The ground-state spin of V₁₅ as a pentagonal cupola

All 15 sites are V⁴⁺ (s = 1/2). H = Σ J Sᵢ·Sⱼ over 25 bonds (model values, cm⁻¹):
J = 120 on 1–10, 1–11, 2–3, 2–11, 3–12, 4–5, 4–12, 5–13, 6–7, 6–13, 7–14, 8–9, 8–14, 9–15, 10–15
J = 60 on 1–2, 3–4, 5–6, 7–8, 9–10, 11–12, 11–15, 12–13, 13–14, 14–15
Without diagonalizing, which total spin from 1/2 to 15/2 has the least energy E(S)? M is the total Sᶻ.

Bounds are rounded outwards (lower ones down, upper ones up). Differences and the percentage come from the printed bounds.

Lieb–Mattis fails on the loop 1–2–11–1, with its 3 antiferromagnetic bonds. A best collinear state turns 3, 4, 7, 8, 10, 11, 13 down and frustrates 1–2, 3–4, 5–6, 7–8, 9–15, 14–15, for an energy −600 + 2×105 = −390 and |M| = 1/2.

S(A) sums the spins on the sites A, and a ⊗ b → c gives the sizes of two spins and of their sum. In a coupled state Sᵢ acts as gᵢS(A) (projection theorem), with g = 1 at first. Joining A to B adds the energy K times the product S(A)·S(B), where K = Σ J gᵢgⱼ over the bonds between them:
  Align S(2,12) to 1: g = 1/2.
  Align S(3,11) to 1: g = 1/2.
  Align S(7,13) to 1: g = 1/2.
  Align S(8,15) to 1: g = 1/2.
  S₄ with S₅, 1/2 ⊗ 1/2 → 0: product (0 − 0.75 − 0.75)/2 = −0.75, K = 120, energy −90.
  S₁ with S₁₀, 1/2 ⊗ 1/2 → 0: product (0 − 0.75 − 0.75)/2 = −0.75, K = 120, energy −90.
  S(8,15) with S₉, 1 ⊗ 1/2 → 1/2: product (0.75 − 2 − 0.75)/2 = −1, K = 2×120×(1/2) = 120, energy −120; g scales by (2 − 1)/0.75 = 4/3 and −1/3.
  S(2,12) with S(3,11), 1 ⊗ 1 → 0: product (0 − 2 − 2)/2 = −2, K = 3×120×(1/2)×(1/2) + 60×(1/2)×(1/2) = 105, energy −210.
  S₆ with S(7,13), 1/2 ⊗ 1 → 1/2: product (0.75 − 0.75 − 2)/2 = −1, K = 2×120×(1/2) = 120, energy −120; g scales by (0.75 − 1)/0.75 = −1/3 and 4/3.
  S(6,7,13) with S(8,9,15), 1/2 ⊗ 1/2 → 1: product (2 − 0.75 − 0.75)/2 = 0.25, K = 60×(2/3)×(2/3) = 80/3, energy 20/3; g scales by 1/2 and 1/2.
  S(6,7,8,9,13,15) with S₁₄, 1 ⊗ 1/2 → 1/2: product (0.75 − 2 − 0.75)/2 = −1, K = 2×120×(1/3) + 2×60×(1/3) = 120, energy −120.
So min E ≤ −2×90 − 3×120 − 210 + 20/3 = −2230/3, with S = 1/2 carried by S(6,7,8,9,13,14,15). A matrix-product state certifies E(1/2) ≤ −795.96. Any sector with a lower bound above that is out.

Split H − 120M into solvable pieces and their symmetry images, whose minima add up to a lower bound. M′ is a piece's own M:
  60 S₁·S₁₀ − 60M′ is least at 1/2 ⊗ 1/2 → 0: 60×(−0.75) − 60×0 = −45; likewise S₂·S₃, S₄·S₅, S₆·S₇ and S₈·S₉
  30 S(1,2,11)² is least at spin 1/2: 30×0.75 = 22.5; likewise S(3,4,12)², S(5,6,13)², S(7,8,14)² and S(9,10,15)²
  60 S(1,15)·S(10,11) − 60M′ is least at 1 ⊗ 1 → 0: 60×(−2) − 60×0 = −120 [5 images]
Bonds in several pieces get their full J: 2×60 = 120 on 1–10, 1–11 (and bonds equivalent by symmetry). The pieces' fields total 2×60 = 120 on every site. Subtract the squares' s(s+1) terms, 337.5. The sum is −5×45 + 5×22.5 − 5×120 − 337.5 = −1050, so at M = S, E(S) ≥ −1050 + 120S. That reaches −795.96 at S ≈ 2.12, and excludes S ≥ 5/2.

A moment bound minimizes ⟨H⟩ requiring only ⟨O†O⟩ ≥ 0 for spin polynomials O of a given degree (at degree 3, scalars and vectors on connected sites), and that S² acts as S(S+1) in the moments used. Optimality adds two facts about a sector's lowest state: ⟨[H, Sᵢ·Sⱼ×Sₖ]⟩ = 0, and ⟨[O, [H, O]]⟩ ≥ 0 for O = Σ c Sᵢ·Sⱼ. Certified bounds on E(S) (costs are for S = 1/2), with a dash where one wasn't run:
S | multiplets | degree 1 (14 moments, <0.1 s) ≥ | degree 2 (455, 0.8 s) ≥ | + optimality (455, 2 s) ≥ | + degree 3 (1442, 6 s) ≥ | trial ≤
1/2 | 1430 | −1293.06 | −813.37 | −809.61 | −801.19 | −795.96
3/2 | 2002 | −1241.20 | −754.17 | −748.15 | −732.55 | −713.82
5/2 | 1638 | −1154.51 | −630.23 | – | – | –
The spins not listed are already excluded.

Degree 1 removes none; degree 2 removes S = 3/2. E(1/2) is enclosed to 5.23 cm⁻¹ (0.66% of 795.96). So the ground state has S = 1/2, as the collinear state suggests. The lowest level of another spin lies between −732.55 + 795.96 = 63.41 and −713.82 + 801.19 = 87.37 cm⁻¹ higher.

Uncertified, symmetrized ⟨Sᵢ·Sⱼ⟩ at S = 1/2 in the last relaxation (trial state in brackets), for one bond of each symmetry class: 0.09 (0.09) on 1–2, −0.55 (−0.55) on 1–10, −0.36 (−0.36) on 1–11, −0.24 (−0.23) on 11–12.